Weighted clusters for the spin-1/2 J–Q model on the stacked maple-leaf lattice, J = (1, 1, 1, 1), Q = 1

Spins 1/2 sit on the infinite stacked maple-leaf lattice (identical layers directly above each other). Its 3D cell has six sites (A1 to A6), and A4(0,−1,0) is A4 shifted by (0,−1,0) cells. Each cell's 21 bonds form four symmetry classes:
class 1, J₁ = 1: A1–A2, A1–A5, A2–A5, A3–A4, A3–A6, A4–A6 (in a layer, making triangles)
class 2, J₂ = 1: A1–A4(0,−1,0), A2–A6, A3–A5(−1,0,0) (in a layer, making dimers)
class 3, J₃ = 1: A1–A3(1,0,0), A1–A6(0,−1,0), A2–A3, A2–A4(0,−1,0), A4–A5(−1,0,0), A5–A6 (in a layer, making hexagons)
class 4, J₄ = 1: A1–A1(0,0,1), A2–A2(0,0,1), A3–A3(0,0,1), A4–A4(0,0,1), A5–A5(0,0,1), A6–A6(0,0,1) (between layers, making chains)
H = Σ J Sᵢ·Sⱼ − Q Σ R counts each bond once, with Q = 1 and ħ = 1. Each cell has a term R on the rings A1–A1(0,0,1)–A2(0,0,1)–A2, A1–A1(0,0,1)–A5(0,0,1)–A5, A2–A2(0,0,1)–A5(0,0,1)–A5, A3–A3(0,0,1)–A4(0,0,1)–A4, A3–A3(0,0,1)–A6(0,0,1)–A6 and A4–A4(0,0,1)–A6(0,0,1)–A6. On a ring 1–2–3–4, R = Π₁₂Π₃₄ + Π₁₄Π₂₃, with the singlet projector Πᵢⱼ = 1/4 − Sᵢ·Sⱼ. Bound the ground-state energy per site, e.

Bounds are rounded outwards (lower ones down, upper ones up). Unless stated otherwise, gaps and percentages come from the printed numbers.

Let c₁, c₂, c₃, c₄ be the means of ⟨S·S⟩ over each class and r that of ⟨R⟩ over the rings. Then e = c₁ + 0.5 c₂ + c₃ + c₄ − r. One bond has S·S = −3/4, 1/4 at total spin 0, 1, with levels −0.75, 0.25. R lies between 0 and 3/2. Term by term, e ≥ −(7/2) × 0.75 − 1.5 = −4.1250.

Any state bounds e from above. These repeat a unit along the given cell vectors, perhaps with commuting or disjoint gates on top, so that interval arithmetic can evaluate them on the infinite lattice.
optimized unit | repeated by | e ≤
24 unentangled spins | (1,2,0) (1,0,1) (0,0,2) | −0.9681
two 12-site clusters | (1,2,0) (1,0,1) (0,0,2) | −1.2917
two 12-site clusters joined by six 4-site gates | (1,2,0) (1,0,1) (0,0,2) | −1.3446

For Anderson's cluster bound, spread one cell's total couplings, 6 for c₁, 3 for c₂, 6 for c₃, 6 for c₄ and −6 for r, over the matching terms in a cluster, to make an operator W. Averaged over its symmetry copies, ⟨W⟩ = 6e in the ground state, so e ≥ λ/6 for its lowest eigenvalue λ. The weights can be tuned, and other terms added with weights that cancel over equivalent places, since neither changes that average. These are five of 37 clusters tried with tuned weights, each the best trade-off of bound and simplicity in its size range, except III, picked as a weaker contrast:
I, a class-4 bond with six of its twelve neighbours: A1, A1(0,0,1), A3(1,0,0), A3(1,0,1), A5, A5(0,0,1), A1(0,0,−1), A1(0,0,2)
II, A1 with its seven neighbours and two further sites: A1, A3(1,0,0), A5, A2, A4(0,−1,0), A6(0,−1,0), A1(0,0,1), A1(0,0,−1), A5(0,0,1), A5(0,0,−1)
III, a square with eight of its 16 neighbours: A1, A1(0,0,1), A4(0,−1,1), A4(0,−1,0), A2, A2(0,0,1), A6(0,−1,0), A6(0,−1,1), A5, A3(0,−1,0), A5(0,0,1), A3(0,−1,1)
IV, A1 with its seven neighbours and five further sites: A1, A3(1,0,0), A5, A2, A4(0,−1,0), A6(0,−1,0), A6, A1(0,0,1), A1(0,0,−1), A5(0,0,1), A5(0,0,−1), A2(0,0,1), A2(0,0,−1)
V, a class-1 triangle with eleven of its twelve neighbours: A1, A2, A5, A3(1,0,0), A4(0,−1,0), A6, A6(0,−1,0), A4(1,0,0), A1(0,0,1), A1(0,0,−1), A5(0,0,1), A5(0,0,−1), A2(0,0,1), A2(0,0,−1)

The table has certified lower bounds on e, with the number of free weights in brackets. The gap is from a row's best bound to the best trial state's energy, relative to 1.2196, that state's depth below the infinite-temperature energy −0.125.
cluster | sites | bonds by class | equal weights | tuned weights | added pair terms | added four-site terms | gap | seconds
I | 8 | 2+2+2+5 | −2.4414 | −2.2060 (3) | −2.2002 (5) | −2.1998 (11) | 70% | 0.2
II | 10 | 6+2+3+4 | −2.2220 | −1.6603 (8) | −1.6329 (15) | −1.6099 (45) | 22% | 2
III | 12 | 12+2+4+6 | −2.2465 | −2.1988 (6) | −2.1987 (8) | −2.1981 (26) | 70% | 1
IV | 13 | 10+3+4+6 | −1.6641 | −1.5928 (15) | −1.5864 (35) | not run | 20% | 6
V | 14 | 11+3+5+6 | −1.6723 | −1.5855 (17) | −1.5814 (44) | not run | 19% | 11
On V, tuned weights close 26% of the gap from −1.6723 and added pair terms 1.3%. The 10 sites of II beat the 12 of III by 0.5882.

Number the sites of II from 1 to 10. Each row's terms share its weight evenly.
for | terms | equal weight | mean in a ground state of that W | tuned weight
c₁ | 1–3 | 1 | −0.534 | 2.07
c₁ | 1–4 | 1 | 0.019 | 4.37
c₁ | 3–4 | 1 | −0.035 | 2.1
c₁ | 5–6 | 1 | −0.200 | 0.69
c₁ | 7–9, 8–10 | 2 | −0.642 | −3.23
c₂ | 1–5 | 1.5 | −0.023 | 2.38
c₂ | 2–3 | 1.5 | 0.023 | 0.62
c₃ | 1–2 | 2 | −0.070 | 2.43
c₃ | 1–6 | 2 | −0.090 | 2.99
c₃ | 4–5 | 2 | −0.702 | 0.58
c₄ | 1–7, 1–8 | 3 | −0.298 | 8.44
c₄ | 3–9, 3–10 | 3 | −0.306 | −2.44
r | 1–7–9–3, 8–1–3–10 | −6 | 1.293 | −6
Equal weights let c₁ be −0.642 on 7–9 but 0.019 on the equivalent 1–4. Tuning gives these two terms the weights −1.6 and 4.4, and both means become −0.182 in a mixture of the tuned W's lowest states. For total Sᶻ = 0, 1, 2, 3, 4, W's lowest levels are −9.9626, −9.9626, −9.9608, −9.9608, −7.8301, and no other sector goes below the least of them. With these rounded weights, interval Cholesky factorization proves W ≥ −9.9626, so e ≥ −1.6605. The table's −1.6603 comes from a separate certificate, with the weights tuned to seven decimals.

That optimum still tells apart operators that the lattice makes equivalent. Added terms equalize the sets (a), (b) and (c) in turn, each the best of up to four tried, using five of the seven further free weights.
set | added terms | mean just before its turn | weight
(a) | S·S on 1–9, 1–10 | 0.063 | −3.19
(a) | S·S on 3–7, 3–8 | 0.077 | 0.19
(a) | S·S on 4–7, 4–8 | 0.148 | 2.79
(a) | S·S on 4–9, 4–10 | 0.090 | 0.21
(b) | S·S on 2–9, 2–10 | −0.008 | −0.83
(b) | S·S on 5–7, 5–8 | 0.067 | 0.83
(c) | S·S on 2–4 | 0.214 | 0.4
(c) | S·S on 3–5 | 0.172 | −0.4
The 13 earlier weights are now 1.66, 6, 1.66, 0.69, −4.01, 2.68, 0.32, 2.8, 3, 0.2, 9.36, −3.36, −6. With this rounding, W ≥ −9.7987, so e ≥ −1.6332, a gain of 0.0273. With unrounded weights, the three steps bring 76.6%, 16.8% and 6.6% of the gain. The table's −1.6329 comes from a separate certificate, with all 15 free weights tuned to seven decimals.

The best lower bound is the table's entry for V with added pair terms, whose certificate isn't printed. So −1.5814 ≤ e ≤ −1.3446, which is 0.3765 to 0.6133 below the unentangled state's −0.9681. Diagonalizing 18 sites with periods (1,1,−1) (1,0,1) (0,1,1) gives an uncertified −1.2761, which the upper bound rules out for the infinite lattice.
uncertified mean | optimum of cluster V | best trial state | difference × coefficient in e
c₁ | −0.1799 | −0.1725 | 0.0074
c₂ | −0.0384 | 0.0112 | 0.0248
c₃ | −0.1604 | −0.1635 | −0.0031
c₄ | −0.4212 | −0.3438 | 0.0774
r | 0.8007 | 0.6704 | 0.1303
The last column adds up to 0.2368, which is cluster V's gap.

Retuning cluster IV, without added terms, at other values of Q gives these bounds, beside some of its uncertified means:
Q | e ≥ | r
0.25 | −1.0257 | 0.69
0.5 | −1.2059 | 0.74
0.75 | −1.3962 | 0.78
1.25 | −1.7935 | 0.81
1.5 | −1.9970 | 0.82
2 | −2.4096 | 0.83
Used as a trial state at another Q, the original ground state has energy e + (−r)(Q − 1), which can't be below that row's bound. Since e ≤ −1.3446, Q = 2 gives r ≤ (−2.4096 + 1.3446)/(−1) ≤ 1.065 and Q = 0.25 gives r ≥ (−1.0257 + 1.3446)/0.75 ≥ 0.425.